Stark shift of vinyl cyanate at 15 kV/cm

Treat vinyl cyanate (SMILES C=COC#N), with the dihedral C–C–O–C near 180°, as a rigid rotor with principal axes a, b and c, ignoring nuclear spin and any torsion or inversion (whose tunnelling can average away a component of a real dipole). Its calculated dipole (B3LYP/def2-SVPD) is 4.22 D along the a axis and 0.29 D along the b axis. With no angular momentum about the field, a state is a function of the field's direction n = (x, y, z) in the frame (a, b, c). In GHz, with its rounded rotational constants, a coupling of 0.5034 per D·kV/cm and L = −i n×∇ on the unit sphere,

H = 45.4 L_x² + 2.7 L_y² + 2.55 L_z² − 31.9x − 2.2y.

Bound its lowest eigenvalue E, and how well 15 kV/cm orients the dipole. All claims are about this model, not about experiment.

Bounds, including derived ones and any figure marked "at least", are rounded outwards (lower ones down, upper ones up), and the field term's minimum is rounded down. Gaps and percentages come from the printed bounds.

The field term alone gives E ≥ −31.9758. To use the kinetic energy, take Barta's bound E ≥ min Hψ/ψ with ψ = exp(k·n). The linear part of this local energy is (5.25k_x − 31.9)x + (47.95k_y − 2.2)y, when k_z = 0, and the rest is −45.4(n×k)_x² − 2.7(n×k)_y² − 2.55(n×k)_z². Cancelling the linear part, with k ≈ (6.08, 0.0459, 0), proves E ≥ −99.8, worse than before. The better choice k = (2.2, 0.04, 0) has

Hψ/ψ ≈ −20.35x − 0.282y − 0.0041x² + 0.4488xy − 12.342y² − 13.1406z².

Add 13.141(x² + y² + z² − 1), which is zero, and complete the squares:

13.14(x + 0.01708y − 0.7745)² + 0.7952(y + 0.04126)² + 0.00036z² − 21.0232.

Done in exact fractions, this gives E ≥ −21.024.

From above, k = (2.46, 0.04, 0) has |⟨n⟩| = coth 2|k| − 1/(2|k|) = 0.7968813, with |k| = 2.460325, and energy (0.7968813/2.460325)(2.625·2.46² + 23.975·0.04² − 31.9·2.46 − 2.2·0.04). Hence E ≤ −20.288.

For a convergent ladder, keep the spherical harmonics up to J, and within the rest replace the field term by its minimum, about −31.9758. That lowers H and leaves only shell J + 1 coupled; higher shells lie above 2.55(J + 2)(J + 3) − 31.9758. At J = 0 the coupled levels solve E = −31.9²/[3(−26.73 − E)] − 2.2²/[3(15.97 − E)], the rest of shell 1 lies at 16.12, and the bound is the least of all these.

J | lower | Ritz (upper) | gap/|E| | time
0 | −37 | 0 | 182% | 6 ms
1 | −29 | −15 | 69% | 5 ms
2 | −21.5 | −19.6 | 9.3% | 5 ms
3 | −20.369 | −20.273 | 0.47% | 6 ms
4 | −20.3266 | −20.3235 | 0.015% | 7 ms
5 | −20.325591 | −20.325535 | 0.00028% | 9 ms
6 | −20.325578 | −20.325576 | 9.8×10⁻⁶% | 10 ms

So the exponentials miss E by 3.4% from below and 0.18% from above, and the ladder passes them at J = 3 and J = 4. Second-order perturbation theory, −(31.9²/5.25 + 2.2²/47.95)/3 = −64.6, is too low by at least 44. Harmonic libration about the field, with quanta 12.77 and 13.62, gives half their sum less 31.9758, or −18.78, too high by at least 1.5. Taken alone, the dipole along a gives [−20.312, −20.311] and the dipole along b gives [−0.033641, −0.033640]; their sum is too low by at least 0.019.

E is concave in the field, and its slope against the relative field is −√(31.9² + 2.2²)⟨cos⟩, for the angle between dipole and field. At 14.85 and 15.15 kV/cm it is at least −20.07149 and −20.58001, against at most −20.32557 midway. So (−20.07149 + 20.32557)/0.01 ≤ √(31.9² + 2.2²)⟨cos⟩ ≤ (−20.32557 + 20.58001)/0.01, and for vinyl cyanate ⟨cos⟩ lies in [0.7946, 0.7958]. The last Ritz state has ⟨n⟩ = (0.796, 0.013, 0), uncertified, for a dipole along (0.998, 0.069, 0). The next eigenvalue of this H, 5.25 above E without a field, lies in [2.517368, 2.517428] by the last row's matrices, which is 22.8429 to 22.8431 above it.

Gaps and ratios use the printed bounds unless stated. Intermediate decimals and uncertified values are each rounded from full precision. The comparisons with E use the table's best bounds, which are tighter than the worked exponentials'.